The minimal polynomial of a compass model on a triangle with a tail

Each site has a spin ½ with Pauli matrices X, Y, Z, and a string is a product of these. Without writing a matrix, find the lowest eigenvalue E₀ of
  (a) H = −2Y₁Y₂ − 3Z₁Z₃ − 3X₂X₃ − 2Y₃Y₄
  (b) H = X₁X₂ + 4Y₁Y₃ + 4Z₂Z₃ + X₃X₄
  (c) H = X₁X₂ − Y₁Y₃ − Z₂Z₃ + X₃X₄
  (d) H = 4X₁X₂ + 4Y₁Y₃ + Z₂Z₃ + X₃X₄

(a) In H², only commuting pairs leave cross terms:
  2(−2Y₁Y₂)(−2Y₃Y₄) = 8Y₁Y₂Y₃Y₄
Multiplying on,
  H² = 26 + 8Y₁Y₂Y₃Y₄
  H³ = −68Y₁Y₂ − 78Z₁Z₃ − 78X₂X₃ − 68Y₃Y₄ + 24X₁Y₂X₃Y₄ + 24Y₁Z₂Z₃Y₄
  H⁴ = 740 + 416Y₁Y₂Y₃Y₄

Try H⁴ = a + bH + cH² + dH³. Four of the coefficients require
  Y₁Y₂Y₃Y₄: 8c = 416
  X₁Y₂X₃Y₄: 24d = 0
  constant: a + 26c = 740
  Y₁Y₂: −2b − 68d = 0
The only solution is a = −612, b = 0, c = 52, d = 0, and it fits every string. No lower degree works, so the eigenvalues are exactly the roots of x⁴ − 52x² + 612 = (x² − 34)(x² − 18). The factor x² − 34 first vanishes at −√34 ≈ −5.83 and x² − 18 first vanishes at −3√2 ≈ −4.24. The lowest root is −√34 ≈ −5.8310.

Dividing out that root leaves q(x) = x³ − √34 x² − 18x + 18√34, with q(E₀) = −32√34, and the projector on the lowest level is
  q(H)/q(E₀) = (1/4)[1 + (2√34/17)Y₁Y₂ + (3√34/34)Z₁Z₃ + (3√34/34)X₂X₃ + (2√34/17)Y₃Y₄ + Y₁Y₂Y₃Y₄ − (3√34/34)X₁Y₂X₃Y₄ − (3√34/34)Y₁Z₂Z₃Y₄].
Its trace is 16·(1/4) = 4, the number of ground states, and each coefficient in the bracket is that string's mean over them. As a check, ⟨H⟩ = −2·(2√34/17) − 3·(3√34/34) − 3·(3√34/34) − 2·(2√34/17) = −√34.

(b) The cross terms are
  2(X₁X₂)(X₃X₄) = 2X₁X₂X₃X₄
Multiplying on,
  H² = 34 + 2X₁X₂X₃X₄
  H³ = 36X₁X₂ + 136Y₁Y₃ + 136Z₂Z₃ + 36X₃X₄ − 8Z₁X₂Z₃X₄ − 8X₁Y₂Y₃X₄
  H⁴ = 1160 + 136X₁X₂X₃X₄

Try H⁴ = a + bH + cH² + dH³. Four of the coefficients require
  X₁X₂X₃X₄: 2c = 136
  Z₁X₂Z₃X₄: −8d = 0
  constant: a + 34c = 1160
  X₁X₂: b + 36d = 0
The only solution is a = −1152, b = 0, c = 68, d = 0, which fits every string and gives x⁴ − 68x² + 1152 = (x − 6)(x + 6)(x² − 32). The factor x² − 32 first vanishes at −4√2 ≈ −5.66. The lowest root is −6.

Now q(x) = x³ − 6x² − 32x + 192, with q(E₀) = −48, and
  q(H)/q(E₀) = (1/4)[1 − (1/3)X₁X₂ − (2/3)Y₁Y₃ − (2/3)Z₂Z₃ − (1/3)X₃X₄ + X₁X₂X₃X₄ + (2/3)Z₁X₂Z₃X₄ + (2/3)X₁Y₂Y₃X₄].
Its trace is 16·(1/4) = 4. As a check, ⟨H⟩ = −1/3 + 4·(−2/3) + 4·(−2/3) − 1/3 = −6.

(c) The cross terms are
  2(X₁X₂)(X₃X₄) = 2X₁X₂X₃X₄
Multiplying on,
  H² = 4 + 2X₁X₂X₃X₄
  H³ = 6X₁X₂ − 4Y₁Y₃ − 4Z₂Z₃ + 6X₃X₄ + 2Z₁X₂Z₃X₄ + 2X₁Y₂Y₃X₄
  H⁴ = 20 + 16X₁X₂X₃X₄

Try H⁴ = a + bH + cH² + dH³. Four of the coefficients require
  X₁X₂X₃X₄: 2c = 16
  Z₁X₂Z₃X₄: 2d = 0
  constant: a + 4c = 20
  X₁X₂: b + 6d = 0
The only solution is a = −12, b = 0, c = 8, d = 0, which fits every string and gives x⁴ − 8x² + 12 = (x² − 6)(x² − 2). The factor x² − 6 first vanishes at −√6 ≈ −2.45 and x² − 2 first vanishes at −√2 ≈ −1.41. The lowest root is −√6 ≈ −2.4495.

Now q(x) = x³ − √6 x² − 2x + 2√6, with q(E₀) = −8√6, and
  q(H)/q(E₀) = (1/4)[1 − (√6/3)X₁X₂ + (√6/6)Y₁Y₃ + (√6/6)Z₂Z₃ − (√6/3)X₃X₄ + X₁X₂X₃X₄ − (√6/6)Z₁X₂Z₃X₄ − (√6/6)X₁Y₂Y₃X₄].
Its trace is 16·(1/4) = 4. As a check, ⟨H⟩ = −√6/3 − √6/6 − √6/6 − √6/3 = −√6.

(d) The cross terms are
  2(4X₁X₂)(X₃X₄) = 8X₁X₂X₃X₄
Multiplying on,
  H² = 34 + 8X₁X₂X₃X₄
  H³ = 144X₁X₂ + 136Y₁Y₃ + 34Z₂Z₃ + 66X₃X₄ − 32Z₁X₂Z₃X₄ − 8X₁Y₂Y₃X₄
  H⁴ = 1220 + 544X₁X₂X₃X₄

Try H⁴ = a + bH + cH² + dH³. Four of the coefficients require
  X₁X₂X₃X₄: 8c = 544
  Z₁X₂Z₃X₄: −32d = 0
  constant: a + 34c = 1220
  X₁X₂: 4b + 144d = 0
The only solution is a = −1092, b = 0, c = 68, d = 0, which fits every string and gives x⁴ − 68x² + 1092 = (x² − 42)(x² − 26). The factor x² − 42 first vanishes at −√42 ≈ −6.48 and x² − 26 first vanishes at −√26 ≈ −5.10. The lowest root is −√42 ≈ −6.4807.

Now q(x) = x³ − √42 x² − 26x + 26√42, with q(E₀) = −32√42, and
  q(H)/q(E₀) = (1/4)[1 − (5√42/42)X₁X₂ − (2√42/21)Y₁Y₃ − (√42/42)Z₂Z₃ − (5√42/42)X₃X₄ + X₁X₂X₃X₄ + (2√42/21)Z₁X₂Z₃X₄ + (√42/42)X₁Y₂Y₃X₄].
Its trace is 16·(1/4) = 4. As a check, ⟨H⟩ = 4·(−5√42/42) + 4·(−2√42/21) − √42/42 − 5√42/42 = −√42.